Casimir bounds for Cr₇ as a 7-site fragment of the kagome lattice

All 7 sites are Cr³⁺ (s = 3/2). H = Σ J Sᵢ·Sⱼ over 7 bonds (model values, cm⁻¹):
J = 6 on 1–2, 1–6, 2–3, 2–6, 3–4, 4–5, 6–7
Bound E₀, the lowest of its 16,384 energies, by splitting H into solvable pieces.

Bounds are rounded outwards (lower ones down, upper ones up). Gaps, the slack and its shares come from the printed numbers.

If H is a sum of pieces, E₀ is at least the sum of their lowest eigenvalues. S(A) sums the spins on the sites A, so S(A)² = Σ s(s+1) + 2Σ Sᵢ·Sⱼ. Two such spins of sizes a and b, coupled to c (written a ⊗ b → c), have S(A)·S(B) = [c(c+1) − a(a+1) − b(b+1)]/2.

Minimizing each bond, E₀ ≥ −7×6×(3/2)×(3/2 + 1) = −157.5. That would need S₂·S(1,3,6) = −3×3.75 = −11.25, below its minimum −8.25.

A star is a site with some of its neighbours. A linear program shares the couplings among stars:
  6 S₆·S(1,2,7) ≥ −6×(3/2)×(9/2 + 1) = −49.5
  6 S₂·S(1,3) ≥ −6×(3/2)×(3 + 1) = −36
  6 S₄·S(3,5) ≥ −6×(3/2)×(3 + 1) = −36
So E₀ ≥ −49.5 − 36 − 36 = −121.5. No weights do better: ⟨Sᵢ·Sⱼ⟩ = −3.75 on 1–2, 4–5, 6–7; −2.25 on 1–6, 2–3, 2–6, 3–4 obeys all such inequalities at this energy. But it makes S(1,2,6)² = 11.25 + 2×(−3.75 − 2×2.25) = −5.25, below its minimum 0.75.

Adding triangles:
  3 S(1,2,6)² ≥ 3×(1/2)×(3/2) = 2.25
  6 S₃·S(2,4) ≥ −6×(3/2)×(3 + 1) = −36
  6 S₄·S₅ ≥ −6×(3/2)×(3/2 + 1) = −22.5
  6 S₆·S₇ ≥ −6×(3/2)×(3/2 + 1) = −22.5
Subtract the squares' s(s+1) terms, 9×3.75 = 33.75. So E₀ ≥ 2.25 − 36 − 22.5 − 22.5 − 33.75 = −112.5.

S(A)², S(B)² and S(A)·S(B) commute, so mixed pieces are solvable too, bonded or not:
  4.2 S₂·S(1,3,6) + 0.9 S(1,3,6)² is least at 3/2 ⊗ 7/2 → 2: 4.2×(−6.75) + 0.9×15.75 = −14.175
  −1.2 S(2,3)·S(6,7) + 0.45 S(2,3)² + 0.45 S(6,7)² is least at 3 ⊗ 3 → 6: −1.2×9 + 0.45×12 + 0.45×12 = 0
  4.2 S₆·S(1,2,7) + 0.9 S(1,2,7)² is least at 3/2 ⊗ 7/2 → 2: 4.2×(−6.75) + 0.9×15.75 = −14.175
  −1.8 S₁·S(3,7) + 0.6 S(3,7)² is least at 3/2 ⊗ 2 → 7/2: −1.8×3 + 0.6×6 = −1.8
  −0.6 S₂·S(6,7) + 0.45 S(6,7)² is least at 3/2 ⊗ 1 → 5/2: −0.6×1.5 + 0.45×2 = 0
  6 S₄·S(3,5) ≥ −6×(3/2)×(3 + 1) = −36
  −0.6 S₆·S(2,3) + 0.45 S(2,3)² is least at 3/2 ⊗ 1 → 5/2: −0.6×1.5 + 0.45×2 = 0
Pairs in several pieces get their full J: 4.2 + 1.8 = 6 on 1–2, 1–6; 1.8 − 1.8 = 0 on 1–3, 1–7; 4.2 + 2×0.9 = 6 on 2–3, 6–7; 2×4.2 − 2×0.6 − 1.2 = 6 on 2–6; 1.8 − 0.6 − 1.2 = 0 on 2–7, 3–6; 1.2 − 1.2 = 0 on 3–7. Subtract the squares' s(s+1) terms, 10.2×3.75 = 38.25. So E₀ ≥ −14.175 − 14.175 − 1.8 − 36 − 38.25 = −104.4.

Any state's mean energy bounds E₀ from above. A collinear state with 2, 4, 6 down frustrates 2–6 and gives −6×13.5 + 13.5 = −67.5. In a coupled state Sᵢ acts as gᵢS(A) (projection theorem), with g = 1 at first. Joining A to B adds the energy K times the product S(A)·S(B), where K = Σ J gᵢgⱼ over the bonds between them:
  Align S(3,5) to 3: g = 1/2.
  S₆ with S₇, 3/2 ⊗ 3/2 → 0: product (0 − 3.75 − 3.75)/2 = −3.75, K = 6, energy −22.5.
  S(3,5) with S₄, 3 ⊗ 3/2 → 3/2: product (3.75 − 12 − 3.75)/2 = −6, K = 2×6×(1/2) = 6, energy −36; g scales by (12 − 6)/3.75 = 8/5 and −3/5.
  S₁ with S(3,4,5), 3/2 ⊗ 3/2 → 3: product (12 − 3.75 − 3.75)/2 = 2.25, K = 0, energy 0; g scales by 1/2 and 1/2.
  S(1,3,4,5) with S₂, 3 ⊗ 3/2 → 3/2: product (3.75 − 12 − 3.75)/2 = −6, K = 6×(1/2) + 6×(2/5) = 5.4, energy −32.4.
So E₀ ≤ −22.5 − 36 − 32.4 = −90.9, with S = 3/2 carried by S(1…5).

method | certified E₀ | relative gap to −98.257
7 bonds | ≥ −157.500 | 60%
+ 11 stars | ≥ −121.500 | 24%
+ 1 triangle | ≥ −112.500 | 14%
7 pieces as above | ≥ −104.400 | 6.3%
best mixed pieces found (0.2 s) | ≥ −104.362 | 6.2%
SDP, ⟨O†O⟩ ≥ 0 for O linear in the spins (21 moments, <0.1 s) | ≥ −123.751 | 26%
SDP, O quadratic (252 moments, 0.1 s) | ≥ −99.758 | 1.5%
collinear | ≤ −67.500 | 31%
coupled | ≤ −90.900 | 7.5%
diagonalization (blocks ≤ 426, 0.2 s) | −98.258 to −98.257 | 0

Uncertified ⟨Sᵢ·Sⱼ⟩ in the ground state (coupled state in brackets): −2.06 (−3.00) on 1–2, −1.66 (0.00) on 1–6, −2.94 (−2.40) on 2–3, −0.57 (0.00) on 2–6, −2.67 (−3.00) on 3–4, −3.19 (−3.00) on 4–5, −3.28 (−3.75) on 6–7. The last split's slack, −98.257 + 104.4 = 6.143, divides among its pieces by how far their means in that state (from unrounded correlations) exceed their minima:
piece | mean | minimum | share
−1.2 S(2,3)·S(6,7) + 0.45 S(2,3)² + 0.45 S(6,7)² | 1.28 | 0 | 21%
4.2 S₂·S(1,3,6) + 0.9 S(1,3,6)² | −12.9 | −14.175 | 21%
−1.8 S₁·S(3,7) + 0.6 S(3,7)² | −0.86 | −1.8 | 15%
6 S₄·S(3,5) | −35.19 | −36 | 13%
−0.6 S₆·S(2,3) + 0.45 S(2,3)² | 0.77 | 0 | 13%
4.2 S₆·S(1,2,7) + 0.9 S(1,2,7)² | −13.56 | −14.175 | 10%
−0.6 S₂·S(6,7) + 0.45 S(6,7)² | 0.45 | 0 | 7%

Diagonalization finds S = 3/2 for the ground state. It puts other total spins, led by 1/2, above −97.186, so at least 1.071 cm⁻¹ higher.